Sharing the kinetic energy among the terms of the potential −0.5/r + 4r + r² in two dimensions

In the continuum in two dimensions, H = −∇² + V(r) (ħ = 1, mass ½), with V(r) = −0.5/r + 4r + r². Bound the lowest level E for |m| = 1, |m| = 2 and |m| = 4 by splitting H into three one-term problems. Errors, in brackets, are relative to the kinetic energy.

Bounds are rounded outwards (lower ones down, upper ones up), and the scaled levels ε are rounded down. Errors come from the printed numbers.

Give each term a share x of T = −∇². The lowest level of a sum is at least the sum of the lowest levels, which by scaling are 0.25ε/x for −0.5/r, 4^(2/3) x^(1/3) ε for 4r and √x ε for r². Each ε is the level for coefficients of unit size. It depends on λ, where the centrifugal term is (λ² − ¼)/r². For −1/r, ε = −1/(1 + 2λ)². For r², ε = 2 + 2λ. Validated node counts bound ε from below in the other cases. The best shares make ⟨T⟩ equal in the pieces' own ground states. Next, λ²/r² can have its own shares y, so that a piece's kinetic part is proportional to x(−d²/dr² − 1/(4r²)) + yλ²/r², and its own λ is λ√(y/x). The best y make the pieces agree on ⟨1/r²⟩ too. Moments are uncertified, as is a piece's slack, which is its energy in the true state minus its lowest level. Errors are measured from the middle of the true level's interval.

For |m| = 1, λ = 1, and the true level has 8.058031 < E < 8.058032, ⟨T⟩ ≈ 3.47 and ⟨1/r²⟩ ≈ 1.84. With ε = −1/9, 2.87209 and 4, equal shares give −0.083 + 5.018 + 2.309, or E ≥ 7.24 (24%), and ⟨T⟩ ≈ 0.250, 5.02 and 3.46. Shares 0.0894, 0.5786 and 0.332 give −0.3107 + 6.0307 + 2.3048, or E ≥ 8.024 (0.98%), with ⟨T⟩ ≈ 3.48, 3.47 and 3.47, and ⟨1/r²⟩ ≈ 2.32, 1.85 and 1.74. With both kinds of share:
term | x | y | own λ | ε | level | ⟨1/r²⟩ | share of slack
−0.5/r | 0.041 | 0.126 | 1.7530 | −0.0492493 | −0.30030 | 1.85 | 59%
4r | 0.579 | 0.58 | 1.0009 | 2.87297 | 6.03389 | 1.84 | 8%
r² | 0.38 | 0.294 | 0.87959 | 3.75918 | 2.31731 | 1.84 | 33%
This sums to E ≥ 8.0509 (0.21%), so y removes 79% of the error. The radial function r exp(−½(r/b)²) has ⟨H⟩ ≈ 2/b² − 0.443113/b + 5.31736b + 2b². At b = 0.76 that is 3.4626 − 0.5830 + 4.0412 + 1.1552, so E ≤ 8.076 (0.52%). The radial function r exp(−½(r/b)^1.8) has ⟨H⟩ ≈ 1.6131315/b² − 0.404685/b + 5.901701b + 2.4908015b². At b = 0.682 that is 3.468175 − 0.593380 + 4.024960 + 1.158532, so E ≤ 8.05829 (0.0074%).

For |m| = 2, λ = 2, and the true level has 11.497606 < E < 11.497607, ⟨T⟩ ≈ 4.75 and ⟨1/r²⟩ ≈ 0.816. With ε = −0.04, 3.8175 and 6, equal shares give −0.030 + 6.670 + 3.464, or E ≥ 10.10 (29%), and ⟨T⟩ ≈ 0.0900, 6.67 and 5.20. Shares 0.0459, 0.5551 and 0.399 give −0.2179 + 7.9057 + 3.7900, or E ≥ 11.477 (0.43%), with ⟨T⟩ ≈ 4.75, 4.75 and 4.75, and ⟨1/r²⟩ ≈ 0.949, 0.825 and 0.792. With both kinds of share:
term | x | y | own λ | ε | level | ⟨1/r²⟩
−0.5/r | 0.017 | 0.0571 | 3.6654 | −0.0144087 | −0.21189 | 0.816
4r | 0.523 | 0.5679 | 2.0841 | 3.89156 | 7.90068 | 0.816
r² | 0.46 | 0.375 | 1.8058 | 5.61157 | 3.80595 | 0.816
This sums to E ≥ 11.4947 (0.061%), so y removes 86% of the error. The radial function r² exp(−½(r/b)^1.8) has ⟨H⟩ ≈ 2.3285678/b² − 0.296175/b + 7.526781b + 3.877437b². At b = 0.7 that is 4.752179 − 0.423107 + 5.268747 + 1.899944, so E ≤ 11.49777 (0.0034%).

For |m| = 4, λ = 4, and the true level has 17.644141 < E < 17.644142, ⟨T⟩ ≈ 7.23 and ⟨1/r²⟩ ≈ 0.367. With ε = −1/81, 5.42902 and 10, equal shares give −0.0093 + 9.4854 + 5.7735, or E ≥ 15.24 (33%), and ⟨T⟩ ≈ 0.0278, 9.49 and 8.66. Shares 0.0207, 0.5013 and 0.478 give −0.1491 + 10.8674 + 6.9138, or E ≥ 17.632 (0.17%), with ⟨T⟩ ≈ 7.20, 7.23 and 7.23, and ⟨1/r²⟩ ≈ 0.400, 0.371 and 0.362. With both kinds of share:
term | x | y | own λ | ε | level | ⟨1/r²⟩
−0.5/r | 0.0068 | 0.0234 | 7.4202 | −0.0039854 | −0.14652 | 0.367
4r | 0.45 | 0.5126 | 4.2692 | 5.6272 | 10.86600 | 0.367
r² | 0.5432 | 0.464 | 3.6969 | 9.39382 | 6.92344 | 0.367
This sums to E ≥ 17.6429 (0.017%), so y removes 90% of the error. The radial function r⁴ exp(−½(r/b)^1.9) has ⟨H⟩ ≈ 4.332462/b² − 0.2263792/b + 9.362886b + 5.773159b². At b = 0.774 that is 7.231907 − 0.292480 + 7.246874 + 3.458561, so E ≤ 17.64487 (0.010%).